Rydberg blockade on a 12-site patch of the triangular lattice, at detuning Δ = 0

12 atoms sit on a triangular grid of spacing 1 (dots are empty):
   .   1   .   2
 3   4   5   6
   .   7   8   9
 .  10  11   .
   .   .  12   .
A radius of 1.9 blockades 33 pairs. No such pair may be doubly excited. In units of half the Rabi frequency, H = −Σ σˣᵢ − Δk on the allowed configurations, where k counts excited atoms and Δ = 0. Bound the lowest energy E₀.

Bounds, including those on Hψ/ψ, ⟨k⟩ and the cliques' levels, are rounded outwards (lower ones down, upper ones up). Widths come from the printed bounds.

Keeping the blockade only inside the cliques {1,3,4,7}, {2,5,6,9}, {8,10,11,12} enlarges the space, which can only lower the energy. Each clique is then a superatom whose drive grows as √size, with lowest level −√4 = −2, so E₀ ≥ −3×2 = −6.

Off-diagonal elements are ≤ 0, so E₀ ≥ min Hψ/ψ for any ψ > 0 (Barta). The N(k) configurations with k excitations leave at most F(k) atoms free to be excited. Take ψ = 0.5ᵏ. Then Hψ/ψ (last column) is lowest for an excited set that leaves the most free:
k | N | such a set | its free atoms | F | −k/0.5 − 0.5F ≥
0 | 1 | {} | {1…12} | 12 | −6
1 | 12 | {2} | {1,3,4,7,8,10,11,12} | 8 | −6
2 | 33 | {1,2} | {8,10,11,12} | 4 | −6
3 | 24 | {1,2,8} | {} | 0 | −6
So this ψ gives E₀ ≥ −6.00. From above, ψ = 0.5ᵏ weights the rows by N×0.25ᵏ ≈ 1, 3, 2.06, 0.375. The unrounded weights give ⟨k⟩ ≥ 1.281, so E₀ ≤ −(2/0.5)⟨k⟩ ≤ −5.12.

Now let ψ be any function of k. Barta gives E₀ ≥ −6 if every ratio r(k) = ψ(k+1)/ψ(k) has F(k)r(k) ≤ 6 − k/r(k−1). Rounding each down:
  r(0) = 6/12 → 0.5
  r(1) = (6 − 1/0.5)/8 → 0.5
  r(2) = (6 − 2/0.5)/4 → 0.5
and finally 6 − 3/0.5 ≈ 0 ≥ 0. This is a tridiagonal eigenproblem with squared off-diagonals (k+1)F(k) = 12, 16, 12. Rayleigh's upper bound replaces F(k) by its mean (k+1)N(k+1)/N(k), giving 12, 2²×33/12 ≈ 11.0, 3²×24/33 ≈ 6.55.

Barta's and Rayleigh's bounds, each optimized separately, with parameters counted after symmetry and widths relative to the 5.2965 that driving provably gains:
  ψ(k), from the two tridiagonal eigenvalues (3 parameters): [−6.0000, −5.1567], 16%
  a factor per excited atom (4 parameters): [−6.0000, −5.2755], 14%
  × a function of k (6 parameters): [−5.6341, −5.2815], 6.7%
  × a factor per free atom (9 parameters): [−5.3518, −5.2959], 1.1%
  × pair factors at distance 2 in the blockade graph (17 parameters): [−5.3077, −5.2964], 0.21%
  eigenvector (all 70 configurations): [−5.2966, −5.2965]

Eigenvectors also give E₀ ≥ −4.971 at Δ = −0.25 and −5.6502 at 0.25. By concavity in Δ, the ground state's ⟨k⟩ lies between 4(5.2965 − 4.971) = 1.302 and 4(5.6502 − 5.2965) = 1.4148.